Choosing moments to bound the energy of an acyclic C₁₄H₁₆ non-Kekulé diradical in the Hubbard model

The molecule is C₁₄H₁₆, with the SMILES [CH2]C=C(C=C)C(=CC(=C)C=C)C([CH2])=C. Its 14 carbons, numbered in that order, have one π orbital each, and the 13 bonds are 1–2–3–4–5, 6–7–8–9, 10–11, 12–13, 3–6, 6–12, 8–10 and 12–14. The Hamiltonian is H = −t Σ hᵢⱼ + U Σ nᵢ↑nᵢ↓, where hᵢⱼ = Σσ (c†ᵢσ cⱼσ + h.c.) hops along a bond. Here t = 1 and U = 2, so energies are in units of t.

E₀ is the lowest energy of this finite lattice model with 14 π electrons. Which of 10 families of constraints raise a lower bound on it most cheaply?

Bounds are rounded outwards (lower ones down, upper ones up). Unless stated otherwise, gaps and percentages come from the printed numbers.

The Hückel levels are ±2.262, ±1.818, ±1.575, ±1, ±0.893, ±0.547 and 0 (twice), so 14 free electrons leave an open shell, with two in the two orbitals at 0, at a total of −16.19. With the interaction, the best determinant found, which breaks spin symmetry with |n↑ − n↓| up to 0.71, gives E₀ ≤ −9.8622, and a matrix-product state of bond dimension 200 gives E₀ ≤ −10.7432. Their difference, 0.8810, serves as the correlation energy.

A ground state makes the matrix ⟨A†B⟩ positive semidefinite for A, B in any list of operators, and has ⟨A†(Σnᵢ − 14)⟩ = 0, so the least ⟨H⟩ under these conditions is a lower bound. The first list has 1, cᵢσ, nᵢ, nᵢ↑nᵢ↓, cᵢ↑cᵢ↓, the spins Sᵢ and their adjoints. Averaging over spin rotations, particle–hole conjugation and the four permutations of the atoms that preserve H leaves 278 unknown moments, and the bound is −16.1898, which up to rounding is no better than dropping the interaction. No state has the optimal moments found. They make atom 10 empty, single and double with probabilities p₀ = 0.000, p₁ = 1.000 and p₂ = 0.000, for which Cauchy–Schwarz limits √(⟨h₈,₁₀⟩² + ⟨h₁₀,₁₁⟩²) to √(8p₁)(√p₀ + √p₂) = 0.00, yet they have √(0.799² + 1.827²) = 1.99.

At atom 3 the equations of motion are
  [c₃↑, H] = −c₂↑ − c₄↑ − c₆↑ + 2n₃↓c₃↑,
  [n₃↓c₃↑, H] = 2n₃↓c₃↑ − (n₃↓c₂↑ − S⁻₃c₂↓ + c†₂↓c₃↑c₃↓) − (n₃↓c₄↑ − S⁻₃c₄↓ + c†₄↓c₃↑c₃↓) − (n₃↓c₆↑ − S⁻₃c₆↓ + c†₆↓c₃↑c₃↓).
They suggest some of these 10 candidates, each taken together with adjoints, spin-rotated images and i ↔ j:
- Hubbard operators: nᵢ↓cᵢ↑ on the 14 atoms
- bond hops: c†ᵢσ cⱼσ′ on the 13 bonds
- bond pairs: cᵢσ cⱼσ′ on the 13 bonds
- spin-dressed electrons: Sᶻᵢcⱼ↑ + S⁻ᵢcⱼ↓ on the 13 bonds
- charge-dressed electrons: nᵢcⱼ↑ on the 13 bonds
- electron triples: cᵢ↑cᵢ↓cⱼ↑ on the 13 bonds
- assisted hops: Σσ (nᵢ,−σ − ½)c†ᵢσ cⱼσ on the 13 bonds
- distant spin dressings: Sᶻᵢcₖ↑ + S⁻ᵢcₖ↓ on the 16 pairs i, k two bonds apart
- distant hops: c†ᵢσ cₖσ′ on the 16 pairs i, k two bonds apart
- four-site density matrices: ρ ⪰ 0 on the 22 connected sets of four

Each round tries every candidate left. The table gives the share of the remaining gap that it closes, and in brackets the moments that it adds. Of those that close at least 2% and a third of the round's largest share, the best per added moment is kept. A row ends when its family is kept, and too large means over 3500 moments. We stop after six rounds. Figures for sets whose bounds aren't printed use unrounded values.

candidate | round 1 | round 2 | round 3 | round 4 | round 5 | round 6
Hubbard operators | 87% (84)
bond hops | 83% (278) | 6% (278) | 14% (265) | 3% (241) | 3% (228)
bond pairs | 47% (98) | 0% (98) | 0% (85) | 0% (85) | 0% (72) | 0.2% (72)
spin-dressed electrons | 0% (189) | 58% (274)
charge-dressed electrons | 62% (189) | 17% (274) | 11% (416) | 8% (573)
electron triples | 0% (118) | 0% (108) | 0% (108) | 0% (108) | 0% (95) | 0% (95)
assisted hops | 46% (562) | 0% (552) | 0% (552) | 0% (552) | 0% (491) | 5% (478)
distant spin dressings | 0% (246) | 43% (357) | 50% (562)
distant hops | 0% (519) | 0% (495) | 16% (458) | 0% (416) | 0% (379) | 3% (355)
four-site density matrices | too large | too large | too large | too large | too large | too large

round | added | moments | largest block | seconds for the kept set | E₀ ≥ | gap/correlation energy
1 | Hubbard operators | 362 | 22 | 0.2 | −11.4743 | 83%
2 | spin-dressed electrons | 636 | 42 | 0.4 | −11.0517 | 35%
3 | distant spin dressings | 1198 | 66 | 1.6 | −10.8987 | 18%
4 | charge-dressed electrons | 1771 | 86 | 4.4 | −10.8869 | 16%
5 | bond hops | 1999 | 86 | 6.8 | −10.8832 | 16%
6 | assisted hops | 2477 | 86 | 9.4 | −10.8767 | 15%

The spin-dressed electrons work together with the Hubbard operators: they raise the bound by under 0.001 in round 1, but by 0.4226 in round 2. Once the Hubbard operators are in, the gain from bond hops falls from 4.502 to 0.046. Leaving one family out of the final set multiplies its gap by 2.2 (Hubbard operators), 2.0 (spin-dressed electrons), 1.69 (distant spin dressings), 1.11 (charge-dressed electrons), 1.08 (bond hops) and 1.05 (assisted hops).

Here are some uncertified moments of the optima found, beside the symmetry-averaged trial state's. Spin correlations are left out where the energy needn't fix them yet.

moment | round 1 | round 2 | round 6 | trial state
⟨n₁↑n₁↓⟩ | 0.109 | 0.124 | 0.129 | 0.136
⟨n₂↑n₂↓⟩ | 0.155 | 0.161 | 0.164 | 0.169
⟨n₃↑n₃↓⟩ | 0.144 | 0.164 | 0.172 | 0.179
⟨n₆↑n₆↓⟩ | 0.154 | 0.172 | 0.181 | 0.187
⟨n₇↑n₇↓⟩ | 0.125 | 0.145 | 0.152 | 0.160
⟨h₁₂⟩ | 1.521 | 1.520 | 1.521 | 1.549
⟨h₂₃⟩ | 0.966 | 0.949 | 0.942 | 0.918
⟨h₃₆⟩ | 0.965 | 0.993 | 1.013 | 1.002
⟨h₆₇⟩ | 1.196 | 1.199 | 1.214 | 1.215
⟨h₆,₁₂⟩ | 0.767 | 0.787 | 0.753 | 0.744
⟨S₁·S₂⟩ | – | −0.411 | −0.400 | −0.406
⟨S₂·S₃⟩ | – | −0.188 | −0.155 | −0.137
⟨S₃·S₆⟩ | – | −0.200 | −0.173 | −0.162
⟨S₆·S₇⟩ | – | −0.271 | −0.248 | −0.242

The mean occupations per one-electron orbital, each rounded on its own, are:

level | round 1 | round 2 | round 6 | trial state
−2.262 | 1.976 | 1.960 | 1.960 | 1.962
−1.818 | 1.964 | 1.950 | 1.950 | 1.947
−1.575 | 1.953 | 1.938 | 1.938 | 1.936
−1.000 | 1.894 | 1.899 | 1.898 | 1.899
−0.893 | 1.873 | 1.897 | 1.893 | 1.889
−0.547 | 1.738 | 1.819 | 1.828 | 1.830
0.000 | 1.000 | 1.000 | 1.000 | 1.000
0.547 | 0.262 | 0.180 | 0.172 | 0.170
0.893 | 0.128 | 0.103 | 0.107 | 0.111
1.000 | 0.106 | 0.101 | 0.102 | 0.101
1.575 | 0.047 | 0.062 | 0.062 | 0.064
1.818 | 0.036 | 0.050 | 0.050 | 0.053
2.262 | 0.024 | 0.040 | 0.040 | 0.038

With the multipliers checked in interval arithmetic, the families kept give −10.8767 ≤ E₀ ≤ −10.7432. For other values of U, here is the bracket with the first list and Hubbard operators, and the share of it that one more family closes. Families that would need 1800 moments or more in the original model are left out.

U | 1 | 4 | 8 | 16
E₀ ≤ | −13.168 | −7.397 | −4.248 | −2.215
E₀ ≥ | −13.531 | −8.617 | −5.536 | −3.094
bond hops | 1% | 11% | 9% | 6%
bond pairs | 0% | 0% | 0% | 0%
spin-dressed electrons | 58% | 57% | 58% | 60%
charge-dressed electrons | 16% | 18% | 20% | 17%
electron triples | 0% | 0% | 0% | 0%
assisted hops | 0% | 0% | 0% | 0%
distant spin dressings | 50% | 32% | 22% | 11%
distant hops | 0% | 0% | 0% | 0%